Replacing the long-range repulsion in a C₁₂H₁₂ non-Kekulé diradical with one hexagon by a short-range lower bound

The molecule is C₁₂H₁₂, with the SMILES [CH2]C(=C)c1ccc([CH2])c(C=C)c1. Its 12 carbons, numbered in that order, have one π orbital each, and the 12 bonds are 1–2–3, 4–5–6–7–8, 9–10–11, 2–4, 4–12, 7–9 and 9–12. The Hamiltonian is H = −t Σ hᵢⱼ + U Σ nᵢ↑nᵢ↓ + Σ Vᵢⱼ(nᵢ − 1)(nⱼ − 1), where hᵢⱼ = Σσ (c†ᵢσ cⱼσ + h.c.) hops along a bond. Here t = 2.4 eV and U = 11.26 eV. The geometry is idealized as flat, with bonds of 1.4 Å, regular rings, radial bonds from the rings and 120° angles in the chains; 1–2–4–5 and 7–9–10–11 are trans. The last sum has each pair of atoms once. At r Å apart, Vᵢⱼ is Ohno's form U/√(1 + (Ur/14.4)²) rounded to 0.01 eV, which at the shortest distances gives 7.59 eV at 1.40 Å, 5.25 eV at 2.425 Å and 4.68 eV at 2.80 Å.

E₀ is the lowest energy of this finite Pariser–Parr–Pople model with 12 π electrons. How much of the repulsion can a short-range model keep, while staying below it as an operator?

Bounds are rounded outwards (lower ones down, upper ones up), and the uniform repulsion W is rounded down. Errors come from the printed numbers.

Up to one-body terms the repulsion is ½Σᵢⱼ Vᵢⱼnᵢnⱼ, with Vᵢᵢ = U. Some of its rows are:
atom 1: 11.26, 7.59, 5.25, 5.25, 3.67, 2.87, 2.77, 2.20, 3.28, 2.77, 2.87, 4.68
atom 2: 7.59, 11.26, 7.59, 7.59, 5.25, 3.67, 3.28, 2.51, 3.67, 2.87, 2.77, 5.25
atom 3: 5.25, 7.59, 11.26, 5.25, 4.68, 3.28, 2.77, 2.20, 2.87, 2.31, 2.20, 3.67
atom 4: 5.25, 7.59, 5.25, 11.26, 7.59, 5.25, 4.68, 3.28, 5.25, 3.67, 3.28, 7.59
atom 5: 3.67, 5.25, 4.68, 7.59, 11.26, 7.59, 5.25, 3.67, 4.68, 3.28, 2.77, 5.25
atom 6: 2.87, 3.67, 3.28, 5.25, 7.59, 11.26, 7.59, 5.25, 5.25, 3.67, 2.87, 4.68

Put xᵢ = nᵢ − 1, so that Σxᵢ = 0; all eigenvalues below are on such neutral vectors. If V − W is positive semidefinite on them, dropping ½x·(V − W)x can only lower the energy. This is Onsager's argument, and it leaves the repulsion W and a one-body potential. The simpler model's ground state, tried in the full H, also gives an upper bound. A uniform on-site W can be as large as V's least eigenvalue, 1.628 eV, whose charge pattern is (0.10, −0.27, 0.09, 0.44, −0.30, 0.27, −0.40, 0.12, 0.45, −0.20, 0.08, −0.37). With W = 1.62 eV, the dropped term's mean in H's numerical ground state is spread over V's eigenvectors as follows.

eigenvalue v | ⟨x²⟩ along it | ½(v − 1.62)⟨x²⟩
1.628 | 0.7875 | 0.003
2.031 | 0.5910 | 0.121
2.582 | 0.6081 | 0.292
3.143 | 0.5224 | 0.398
3.702 | 0.5251 | 0.547
4.907 | 0.3200 | 0.526
5.777 | 0.2646 | 0.550
7.353 | 0.2041 | 0.585
9.223 | 0.1402 | 0.533
13.505 | 0.0884 | 0.525
19.435 | 0.0616 | 0.549

A small semidefinite program then chooses, for each of three ranges, a W that is positive semidefinite on neutral vectors and makes that mean nearly least, and V − W ⪰ 0 is checked exactly after rounding. The longest-ranged W is not shown. The table has each entry where some W isn't 0.

atom or pair | V | W on-site | W up to one bond
1 | 11.26 | 5.65 | 4.73
2 | 11.26 | 0.06 | 3.12
3 | 11.26 | 5.75 | 5.34
4 | 11.26 | 1.56 | 3.81
5 | 11.26 | 1.33 | 4.66
6 | 11.26 | 3.12 | 4.53
7 | 11.26 | 0.50 | 3.29
8 | 11.26 | 5.27 | 5.39
9 | 11.26 | 1.48 | 4.50
10 | 11.26 | 0.86 | 4.34
11 | 11.26 | 4.91 | 5.11
12 | 11.26 | 1.91 | 4.01
1–2 | 7.59 | 0 | 0.68
2–3 | 7.59 | 0 | 0.91
2–4 | 7.59 | 0 | 1.01
4–5 | 7.59 | 0 | 1.29
4–12 | 7.59 | 0 | 1.09
5–6 | 7.59 | 0 | 1.81
6–7 | 7.59 | 0 | 1.03
7–8 | 7.59 | 0 | 1.03
7–9 | 7.59 | 0 | 1.30
9–10 | 7.59 | 0 | 1.36
9–12 | 7.59 | 0 | 1.44
10–11 | 7.59 | 0 | 1.45

Each interacting model's energy is certified by Barta's inequality in Lieb's cone of spin-reflection-positive states, in about 13 s. The best determinant found, with Sᶻ = 1, gives −23.462 eV, which is 1.375 eV above the last row's upper bound. Errors are measured from that bound, as shares of this correlation energy.

W | largest eigenvalue of V − W | dropped term's mean in H's state | Σ⟨nᵢ↑nᵢ↓⟩ in the simpler model | E₀ ≥ | E₀ ≤ | lower bound's error
none (Hartree) | 19.44 | 7.961 | degenerate | −34.596 | – | 710%
uniform on-site | 17.82 | 4.629 | 2.49 | −30.319 | −23.739 | 399%
on-site | 16.94 | 3.283 | 2.27 | −28.648 | −24.161 | 277%
up to one bond | 13.38 | 1.568 | 2.19 | −26.553 | −24.657 | 125%
up to two bonds | 7.33 | 0.859 | 2.13 | −25.754 | −24.771 | 67%
all of V | 0.00 | 0.000 | 2.06 | −24.838 | −24.837 | –

Cutting V off in the fluctuations x, while keeping the one-body potential, isn't safe. Taking U alone or U and the bonds' Vᵢⱼ as W leaves least eigenvalues of −9.63 and −11.04 eV in V − W, and gives energies of about −14.301 and −31.180 eV, the first of which is above E₀.